Ising model on the stretched triangular lattice: how to share the energy among clusters

The infinite stretched triangular lattice consists of the integer points (x, y) with x + y even, with metric R² = x² + 5y². Each site has a spin σ = ±1, and H = Σ J σᵢσⱼ, counting each pair once, with couplings labelled by symmetry class.

class | R² | example | pairs per site
1 | 4 | (0,0) to (2,0) | 1
2 | 6 | (0,0) to (1,1) | 2
4 | 16 | (0,0) to (4,0) | 1

Bound the ground-state energy per site, E₀, for (J₁, J₂, J₄) = (6, 1, 2), (10, 5, 3) and (2, −1, 2).

With spatial averages C = ⟨σᵢσⱼ⟩, the energy per site is E = J₁C₁ + 2J₂C₂ + J₄C₄. If a cluster's energy ε averages to E over its symmetry images, then E₀ ≥ min ε. Equal shares divide each coefficient by the number of such terms in the cluster. Optimized shares, from a linear program, move weight between terms that are congruent under the lattice's symmetries. Consistent marginals also allow differences of congruent products that are not in H, which average to zero too. Every bound is checked exactly on all states. The clusters need not be nested, and a site's letter also stands for its value.

sites | cluster | terms in C₁, C₂, C₄ | states up to symmetry
4 | a (0,0), b (2,0), c (−1,1), d (3,1) | 1, 2, 1 | 10
5 | a (−2,0), b (0,0), c (2,0), d (−1,1), e (1,1) | 3, 4, 1 | 20
8 | a (0,0), b (4,0), c (−1,1), d (1,1), e (3,1), f (5,1), g (0,2), k (4,2) | 3, 8, 4 | 88
10 | a (−2,0), b (0,0), c (2,0), d (−3,1), e (−1,1), f (1,1), g (3,1), k (−2,2), l (0,2), m (2,2) | 7, 12, 4 | 312
11 | a (−2,0), b (0,0), c (2,0), d (4,0), e (−1,1), f (1,1), g (3,1), k (−2,2), l (0,2), m (2,2), o (4,2) | 8, 12, 5 | 576

The 5-site cluster can be checked by hand. The table below lists its states up to symmetry and a flip of all spins, with their sums of the terms in C₁, C₂, C₄, and their energies.
For (6, 1, 2), equal shares for (C₁, C₂, C₄) are (2, 1/2, 2), which gives ε₁ ≥ −5. Adding −(1/2)(ad + ce) + (1/2)(bd + be), which averages to 0, gives ε₁′ ≥ −4.
For (10, 5, 3), equal shares are (10/3, 5/2, 3), which gives ε₂ ≥ −34/3. Adding −(5/3)(ad + ce) + (5/3)(bd + be), which averages to 0, gives ε₂′ ≥ −8.
For (2, −1, 2), equal shares are (2/3, −1/2, 2), which gives ε₃ ≥ −11/3. Adding (1/3)(ad + ce) − (1/3)(bd + be), which averages to 0, gives ε₃′ ≥ −3.

abcde | sums of its terms | 2ε₁ | ε₁′ | 6ε₂ | 3ε₂′ | 6ε₃ | 3ε₃′
+++++ | 3, 4, 1 | 20 | 10 | 138 | 69 | 12 | 6
++++− | 1, 0, 1 | 8 | 4 | 38 | 19 | 16 | 8
+++−− | 3, −4, 1 | 12 | 6 | 18 | 9 | 36 | 18
++−++ | 1, 2, −1 | 2 | 2 | 32 | 26 | −14 | −9
++−+− | −1, 2, −1 | −6 | −4 | −8 | −14 | −22 | −9
++−−+ | −1, −2, −1 | −10 | −4 | −68 | −24 | −10 | −7
++−−− | 1, −2, −1 | −2 | −2 | −28 | −24 | −2 | 1
+−+++ | −1, 0, 1 | 0 | −2 | −2 | −21 | 8 | 8
+−++− | −3, 0, 1 | −8 | −4 | −42 | −21 | 0 | 0
+−+−− | −1, 0, 1 | 0 | 2 | −2 | 19 | 8 | 0

For (6, 1, 2), take σ = −1 only where x − y ≡ 0 mod 4 (2-site cell). Its moments (C₁, C₂, C₄) are (−1, 0, 1), so E₀ ≤ −4. The table gives a lowest state of each cluster under equal shares, and its lower bounds. Gaps, in brackets, are relative to the ordering energy (a uniformly random configuration’s energy minus this one’s), 4. Consistent marginals gain nothing over optimized shares on these clusters. An entry “same” repeats the bound to its left.

sites | lowest state | equal | optimized
4 | +−−+ | −10 (150%) | same
5 | ++−−+ | −5 (25%) | −4
8 | +−+−+−+− | −6 (50%) | −4
10 | +−+−++−+−+ | −104/21 (24%) | −4
11 | +−−+−+−+−−+ | −73/15 (22%) | −4

So E₀ = −4. On 5 sites equal shares pick ++−−+, which, averaged over the cluster's symmetries, gives ⟨bd⟩ = 0 but ⟨ad⟩ = −1, although these are congruent.

For (10, 5, 3), take σ = −1 only where 3x − y ≡ 0, 2 mod 8 (4-site cell). Its moments are (0, −1/2, −1), so E₀ ≤ −8. Gaps, in brackets, are relative to the ordering energy, 8. Consistent marginals gain nothing over optimized shares on these clusters.

sites | lowest state | equal | optimized
4 | +−−+ | −23 (188%) | same
5 | ++−−+ | −34/3 (42%) | −8
8 | +−+−+−+− | −10 (25%) | −8
10 | +−+−++−+−+ | −220/21 (31%) | −8
11 | +−−+−+−+−−+ | −152/15 (27%) | −8

So E₀ = −8.

For (2, −1, 2), take σ = −1 only where x − y ≡ 0, 2 mod 8 (4-site cell). Its moments are (0, 1/2, −1), so E₀ ≤ −3. Gaps, in brackets, are relative to the ordering energy, 3. Consistent marginals gain nothing over optimized shares on these clusters.

sites | lowest state | equal | optimized
4 | +−+− | −6 (100%) | same
5 | ++−+− | −11/3 (22%) | −3
8 | +−++−−+− | −10/3 (11%) | −3
10 | ++−++−−++− | −64/21 (1.6%) | −3
11 | +−−++−−+−−+ | −19/6 (5.6%) | −3

So E₀ = −3.

The linear programs for the two largest clusters took 0.1 s on 10 sites and 0.2 s on 11 sites.